Barta bounds for the odd (1,0) level of charges 3 and 2 in a plane at R = 4

An electron in ℝ² has H = −½Δ − 3/r_A − 2/r_B in atomic units, with A and B fixed 4 apart. With ξ = (r_A+r_B)/4 and η = (r_B−r_A)/4, the odd (1,0) state is y f(ξ)g(η), y being the coordinate across the axis, where f has one node and g has no node. We enclose its energy E without any integral.

Bounds are rounded outwards (lower ones down, upper ones up). Gaps come from the printed bounds.

For E = −(1/8)p², 2r_Ar_B(H−E) acts on fg as the sum of
X = −(ξ²−1)∂² − 3ξ∂ + p²(ξ²−1) − 20ξ and Y = −(1−η²)∂² + 3η∂ + p²(1−η²) − 4η.
X's second eigenvalue α and Y's lowest β grow with p and cancel at this level, so α + β ≥ 0 at some p proves E ≥ −(1/8)p². Barta's inequality, applied between the nodes, keeps them within the ranges of Xf/f and Yg/g for trial functions with the right numbers of nodes. These ratios have poles unless Xf and Yg vanish at the nodes.

From below, take p = 3.01, t = (ξ−1)/(ξ+1) in [0,1), and f = (ξ+1)^(1.83) e^(−3.01ξ)h(t). Then Xf/f has the term (6.02×3.33 − 20)ξ ≥ 0.0466, and the rest is −13.762 − 4.264t − [t(1−t)²h″ + (1.5 − 10.38t − 3.16t²)h′]/h. Put h = (t−0.14)exp(∫v dt) with v ≈ 0.073, which makes Xf vanish at 0.14. That makes the rest
−3.157 − 0.079t + 0.095t² − 0.005t³,
whose turning and end values are −3.157 at t = 0, −3.174 at 0.43 and −3.146 at 1. Adding the ξ term's 0.0466, α ≥ −3.13.
Put g = exp(∫v dη) with v = 1.4 + 1.2η. Then Yg/g = 9.060 − 4η − 9.060η² − (1−η²)(3.16 + 3.36η + 1.44η²) + 3η(1.4 + 1.2η)
= 5.900 − 3.16η − 3.740η² + 3.36η³ + 1.44η⁴,
whose turning and end values are 3.400 at η = −1, 6.434 at −0.31, 3.287 at 0.79 and 3.800 at 1. So β ≥ 3.28, α + β ≥ 0.15, and E ≥ −(1/8)(3.01)² ≥ −1.133. Here and below, coefficients are shown rounded, but each step and value uses the exact ones.

From above, take p = 2.955, and f = (ξ+1)^(1.88) e^(−2.955ξ)h(t). Then Xf/f has the term (5.91×3.38 − 20)ξ ≤ −0.0242, and the rest is −13.9308 − 4.4744t − [t(1−t)²h″ + (1.5 − 10.06t − 3.26t²)h′]/h. Put h = (t−0.144)exp(∫v dt) with v = ℓ + (t−0.144)(−0.01), where ℓ ≈ 0.0770 has the least degree that makes Xf vanish at 0.144. That makes the rest
−3.6317 − 0.1013t − 0.0451t² − 0.0120t³ + 0.0018t⁴ − 0.0001t⁵,
which runs from −3.6317 at t = 0 to −3.7884 at 1. Adding the ξ term's −0.0242, α ≤ −3.655.
Put g = exp(∫v dη) with v = 2.3 + 0.24η. Then Yg/g = 8.7320 − 4η − 8.7320η² − (1−η²)(5.53 + 1.104η + 0.0576η²) + 3η(2.3 + 0.24η)
= 3.2020 + 1.796η − 2.5396η² + 1.104η³ + 0.0576η⁴,
whose turning and end values are −2.1800 at η = −1, 3.6113 at 0.59, 3.6017 at 0.84 and 3.6200 at 1. So β ≤ 3.620, α + β ≤ −0.035, and E ≤ −(1/8)(2.955)² ≤ −1.0915.

At p = 3.01, α's floor −3.13 becomes −10.09 with the node 0.14 at 0.13 and −4.61 with the node 0.14 at 0.15. At p = 3.01, β's floor 3.28 becomes −0.40 without the coefficient 1.4 and −0.20 without the coefficient 1.2. Without (ξ+1)^(1.83), Xf/f would fall like −10.97ξ and give no bound.

Tuning p, the nodes and the polynomials in the two exponents, of the listed degrees in t and η, gives these bounds on E. It starts from a fit to the finite-difference results below. The slack is how far the floors lie under α and β at the true p.
degrees | lower | upper | gap/(−E) | slack under α, β | time
1, 0 | −1.73 | −0.86 | 79% | 0.003, 8 | 80 ms
1, 1 | −1.37 | −1.08 | 26% | 0.003, 4 | 80 ms
2, 2 | −1.121 | −1.095 | 2.4% | 0.0002, 0.4 | 0.1 s
2, 3 | −1.1015 | −1.0973 | 0.38% | 0.0002, 0.07 | 0.1 s
3, 4 | −1.09828 | −1.09769 | 0.054% | <10⁻⁶, 0.007 | 0.1 s
4, 6 | −1.097943 | −1.097860 | 0.0076% | <10⁻⁶, 0.0006 | 0.2 s
5, 8 | −1.0979126 | −1.0979039 | 0.00079% | <10⁻⁶, 7×10⁻⁵ | 0.2 s

Finite differences, uncertified, give E ≈ −1.09791 and α = −β ≈ −3.599, with f vanishing at t ≈ 0.144. At degree 2, the best Yg/g touches its floor at −1.00 (weight 0.08) and 0.75 (weight 0.92), the weights being the Lagrange multipliers of the search for the highest floor. As a distribution these have ⟨η⟩ = 0.61 and ⟨η²⟩ = 0.60, against the true 0.70 and 0.56.